Vibrational levels v = 0 to 7 of ²⁶Mg³⁵Cl

The ²Σ⁺ state of ²⁶Mg³⁵Cl, not rotating and with electron spin ignored, is modelled in cm⁻¹ on the whole line by

H = −2.216 d²/dx² + V, V = 22930y² + 800y³ + 2100y⁴ + 1500y⁵ + 1400y⁶, y = 1 − e⁻ˣ < 1.

Here x = 1.4(r − 2.215) for a bond length r in Å, and the reduced mass 14.907 u gives the kinetic coefficient K = 2.216. V was fitted to CCSD(T)/def2-TZVPP energies from 1.97 to 2.63 Å (rms error 0.2 cm⁻¹ about its unrounded minimum) and made to keep a single well outside that range; the rounded numbers define H.

Enclose the eigenvalues E₀ < … < E₇. Could a single Morse curve have these 8 levels? All claims are about this model, not about experiment.

Bounds, including derived ones and any figure marked "at least", are rounded outwards (lower ones down, upper ones up). Unless stated otherwise, widths and differences come from the printed numbers.

A lower bound on E₇ from a trial function needs one on E₈ first. The Morse curve M = 23200(y + 0.002)² − 20 lies under V, since V − M ≈ 19.91 − 92.8y − 270y² + 800y³ + 2100y⁴ + 1500y⁵ + 1400y⁶ is never negative for y ≤ 1 (Sturm's theorem). Its levels, 454.3877(v + ½) − 2.216(v + ½)² − 20, are lower bounds by the min–max principle: E₀ ≥ 206.6, E₁ ≥ 656.5, E₂ ≥ 1102.1, E₃ ≥ 1543.2, E₄ ≥ 1979.8, E₅ ≥ 2412.0, E₆ ≥ 2839.8, E₇ ≥ 3263.2 and E₈ ≥ 3682.1.

As trial functions take φ_v = exp(−(102.18 − v)x − 102.5e⁻ˣ) L_v^(204.36 − 2v)(205e⁻ˣ), with L a Laguerre polynomial. They are the eigenfunctions of a Morse curve close to 23282(y + 0.00176)², and their mean energies ε and variances σ² are rational. Kato's inequalities, ε − σ²/(β − ε) ≤ E_v ≤ ε + σ²/(ε − α) for E_(v−1) ≤ α < ε < β ≤ E_(v+1), pass each level's best bound so far to its neighbour. Going down, the first step is 3281.8438 − 179.04/(3682.1 − 3281.8438) for E₇. Going up from E₀ ≤ 225.093, the first step is 672.3137 + 68.742/447.2207 for E₁.

v | ε | σ² | lower | upper
0 | 225.0923 | 28.01 | 225.029 | 225.093
1 | 672.3137 | 68.742 | 672.158 | 672.468
2 | 1115.9727 | 86.491 | 1115.776 | 1116.168
3 | 1556.0994 | 85.188 | 1555.904 | 1556.294
4 | 1992.7227 | 74.692 | 1992.550 | 1992.894
5 | 2425.8703 | 70.975 | 2425.705 | 2426.035
6 | 2855.5689 | 96.250 | 2855.342 | 2855.793
7 | 3281.8438 | 179.04 | 3281.396 | 3282.265

Lehmann's method uses all functions at once: if (H − λ)(H − 3682.1) is negative on a j-dimensional space, at least j levels lie between λ and 3682.1, and as at most 8 lie below that, E_(8−j) > λ. Take exp(−(95.18 + k)x − 102.5e⁻ˣ) for k = 0, …, N − 1, which span φ₀ to φ₇ at N = 8. With Ritz values from above, the widths for some of the levels, in parts per million of the fundamental (447.2 cm⁻¹), are as follows. The first row is the table above, and the others are taken before rounding. Only the first row's time includes optimizing the exponents.

functions | E₀ | E₁ | E₃ | E₅ | E₆ | E₇ | time
one each | 140 | 690 | 870 | 740 | 1000 | 1900 | 800 ms
N = 8 | <0.001 | <0.001 | 0.019 | 84 | 190 | 790 | 10 ms
N = 12 | <0.001 | <0.001 | <0.001 | 0.0070 | 0.040 | 22 | 10 ms
N = 16 | <0.001 | <0.001 | <0.001 | <0.001 | <0.001 | 0.0073 | 20 ms

For v = 3 and 4, ε is provably below E_v (by up to 0.014), so the mean alone would have been a false upper bound. The best of these enclosures for ²⁶Mg³⁵Cl, rounded outwards, are:

v | E_v | E_v − 2E_(v−1) + E_(v−2)
0 | [225.03360, 225.03361] | –
1 | [672.28108, 672.28109] | –
2 | [1115.96537, 1115.96538] | [−3.56321, −3.56317]
3 | [1556.10992, 1556.10993] | [−3.53976, −3.53972]
4 | [1992.73659, 1992.73660] | [−3.51790, −3.51786]
5 | [2425.86570, 2425.86571] | [−3.49758, −3.49754]
6 | [2855.51610, 2855.51611] | [−3.47873, −3.47869]
7 | [3281.70521, 3281.70523] | [−3.46131, −3.46126]

A Morse spectrum has equal second differences, so these levels are not one. Extrapolating it from the lowest three gives 21E₂ − 35E₁ + 15E₀ for v = 7. That lies in [3280.93862, 3280.93933], and is too low by at least 0.76 cm⁻¹.

Gaps and ratios use the printed bounds unless stated. Intermediate decimals and uncertified values are each rounded from full precision.